Exactly solvable pieces for the spin-1 Heisenberg model on a partly diamond-decorated square-octagon lattice, J = (1/2, 1, 1/2)

Spins 1 sit on the infinite square-octagon lattice with each bond of one kind replaced by a bonded pair of sites, each joined to both its ends. Its 2D cell has eight sites (A1 to A4, B1 to B4), and A4(−1,0) is A4 shifted by (−1,0) cells. Each cell's 14 bonds form three symmetry classes:
class 1, J₁ = 1/2: A1–A3, A1–A4(−1,0), A2–A3(0,−1), A2–A4(−1,−1) (original bonds, making squares)
class 2, J₂ = 1: A1–B1, A1–B3, A2–B1, A2–B3, A3–B2, A3–B4, A4–B2, A4–B4 (making squares)
class 3, J₃ = 1/2: B1–B3, B2–B4 (making dimers)
H = Σ J Sᵢ·Sⱼ counts each bond once, with ħ = 1. Bound the ground-state energy per site, e.

Decimal bounds are rounded outwards (lower ones down, upper ones up). Gaps and percentages come from the printed numbers.

Let cₖ be the mean of ⟨S·S⟩ over class k. The classes have 1/2, 1 and 1/4 bonds per site, so e = (1/4)c₁ + c₂ + (1/8)c₃. An operator inequality on a small piece, averaged over its symmetry copies, constrains c₁, c₂ and c₃ in any state. Minimizing e under such constraints gives a lower bound. A piece's sites are numbered as listed, and a sum of spins shares its letter with its quantum number.

Single bonds allow −2 ≤ c₁, c₂, c₃ ≤ 1, so e ≥ −11/4, with the optimum c = (−2, −2, −2).

Stars.
(a) On the two-arm star {A1, B1, B3}, K = S₂+S₃ and T = S₁+K give S₁·K = (1/2)T(T+1) − (1/2)K(K+1) − 1, with minimum −3 at (K, T) = (2, 1) (next −2 at (1, 0), then −1 at (1, 1) and (2, 2)). Its two bonds of class 2 give 2c₂ ≥ −3, which the last optimum's −4 violates.
(b) On the three-arm star {A1, A3, B1, B3}, K = S₂+S₃+S₄ and T = S₁+K give S₁·K = (1/2)T(T+1) − (1/2)K(K+1) − 1, with minimum −4 at (K, T) = (3, 2) (next −3 at (2, 1), then −2 at (1, 0)). Its bonds 1–2 (class 1) and 1–3, 1–4 (class 2) give c₁ + 2c₂ ≥ −4, which the last optimum's −6 violates.
(c) The three-arm star {B1, A1, A2, B3} has the levels of (b). Its bonds 1–2, 1–3 (class 2) and 1–4 (class 3) give 2c₂ + c₃ ≥ −4, which the last optimum's −6 violates.
By (a), (b) and (c), e = (1/8)(2c₂) + (1/4)(c₁ + 2c₂) + (1/8)(2c₂ + c₃) ≥ −3/8 − 1 − 1/2 = −15/8, now at c = (−1, −3/2, −1).

Simplices.
(d) On the triangle {A2, B1, B3}, T = S₁+S₂+S₃ gives S₁·S₂ + S₁·S₃ + S₂·S₃ = (1/2)T(T+1) − 3, with minimum −3 at T = 0 (next −2 at 1, then 0 at 2). Its bonds 1–2, 1–3 (class 2) and 2–3 (class 3) give 2c₂ + c₃ ≥ −3, which the last optimum's −4 violates.
By (a), (b) and (d), e = (1/8)(2c₂) + (1/4)(c₁ + 2c₂) + (1/8)(2c₂ + c₃) ≥ −3/8 − 1 − 3/8 = −7/4, now at c = (−1, −3/2, 0).

Complete multipartite pieces gain nothing, as c = (−1, −3/2, 0) still satisfies both inequalities kept for these pieces: 4c₂ ≥ −6, from equal weights on the square {A1, A2, B1, B3} (opposite corners first); and 4c₁ ≥ −6, from equal weights on the square {A1, A2(0,1), A3, A4(−1,0)} (opposite corners first).

Pieces with weighted inner bonds.
(e) On the triangle {A1, B1, B3}, K = S₂+S₃ and T = S₁+K give 2S₁·K + S₂·S₃ = T(T+1) − (1/2)K(K+1) − 4, with minimum −5 at (K, T) = (1, 0) and (2, 1) (next −3 at (1, 1), then −2 at (0, 1)). Its bonds 1–2, 1–3 (class 2) and 2–3 (class 3), counted with their weights, give 4c₂ + c₃ ≥ −5, which the last optimum's −6 violates.
By (b) and (e), e = (1/4)(c₁ + 2c₂) + (1/8)(4c₂ + c₃) ≥ −1 − 5/8 = −13/8, now at c = (−1, −3/2, 1).

Trial states give upper bounds.
Put A3, A4, B1 and B3 down and A1, A2, B2 and B4 up in every cell. Then 4 of 4, 8 of 8 and 0 of 2 bonds are antiparallel, so c = (−1, −1, 1) and e ≤ −9/8 = −1.125.
On each antiparallel bond of class 2, with i up and j down, now apply exp(−2iθ SˣᵢSʸⱼ), and write s = sin θ, u = cos θ. These gates commute, and a partner of spin S shortens a site's mean spin by u^(2S). Summing 2S over a site's partners gives m = 4. With g = uᵐ⁻¹, a gated bond's ⟨S·S⟩ is multiplied by gᵢgⱼ + s(gᵢ + gⱼ), and any other's by u^(2S) for each partner that its ends don't share:
  c₁ = −u⁸
  c₂ = −u⁶ − 2su³
  c₃ = 1
At s = 0.22, c ≈ (−0.82001, −1.27016, 1) and e ≤ −1.3501.
Or isolate the braced squares {A1, A2, B1, B3} and {A3, A4, B2, B4}, repeated in every cell. Rotation-averaged ground states make all other bonds vanish. On {A1, A2, B1, B3}, K = S₁+S₂, L = S₃+S₄ and T = K+L give K·L + (1/2)S₃·S₄ = (1/2)T(T+1) − (1/4)L(L+1) − (1/2)K(K+1) − 1, with minimum −11/2 at (K, L, T) = (2, 2, 0). So e ≤ (−2 × 11/2)/8 = −11/8 = −1.375.

Each row keeps the pieces above it, except in the last column. Gaps run from the exact fractions above to the −11/8 of the product of pieces, relative to its magnitude.
pieces added | inequalities kept for these pieces (the strongest for each left side) | e ≥ | gap | e ≥ from these and single bonds
single bonds | 6 | −2.7500 | 100% | −2.7500
stars | 7 | −1.8750 | 36% | −1.8750
simplices | 1 | −1.7500 | 27% | −2.3750
complete multipartite pieces | 2 | −1.7500 | 27% | −2.1250
pieces with weighted inner bonds | 22 | −1.6250 | 18% | −1.6250
The last column also rests on:
  2c₁ + 4c₂ + c₃ ≥ −7, from weights 2 (1–2, 1–3, 1–4) and 1 (3–4) on the tailed triangle {A1, A3, B1, B3}
  for simplices, e = (1/4)c₁ + (3/4)c₂ + (1/8)(2c₂ + c₃) ≥ −1/2 − 3/2 − 3/8 = −19/8
  for complete multipartite pieces, e = (1/8)c₃ + (1/4)(4c₂) + (1/16)(4c₁) ≥ −1/4 − 3/2 − 3/8 = −17/8
  for pieces with weighted inner bonds, e = (1/8)(−c₃) + (1/8)(4c₂ + c₃) + (1/8)(2c₁ + 4c₂ + c₃) ≥ −1/8 − 5/8 − 7/8 = −13/8
Of the inequalities kept in all rows together, 24 aren't printed above, as no bound in the table needs them.

So −1.6250 ≤ e ≤ −1.3750. The product of pieces, with c = (0, −3/2, 1), leaves slack 1 in (b) and 0 in (e). Multiplied by 1/4 and 1/8, that is 100% and 0% of the gap of 1/4. With e ≤ −11/8, single bonds and the lettered inequalities force c₁ ≤ 0.000; −1.500 ≤ c₂ ≤ −0.666; c₃ ≥ −1.667.

Varying J₃ alone also uses:
  4c₂ + 3c₃ ≥ −6, from weights 3 (3–4) and 1 (1–3, 1–4, 2–3, 2–4) on the braced square {A1, A2, B1, B3}
  8c₂ + 3c₃ ≥ −9, from weights 3 (3–4) and 2 (1–3, 1–4, 2–3, 2–4) on the braced square {A1, A2, B1, B3}
  4c₁ + 4c₂ + c₃ ≥ −9, from weights 2 (1–2, 1–3, 1–4, 1–5) and 1 (4–5) on the 5-site piece {A1, A3, A4(−1,0), B1, B3}
The bound is then a broken line:
J₃ | optimal c | e ≥
0 to 11/8 | (−1, −3/2, 1) | −7/4 + (1/4)J₃
11/8 to 2 | (−5/4, −3/4, −1) | −17/16 − (1/4)J₃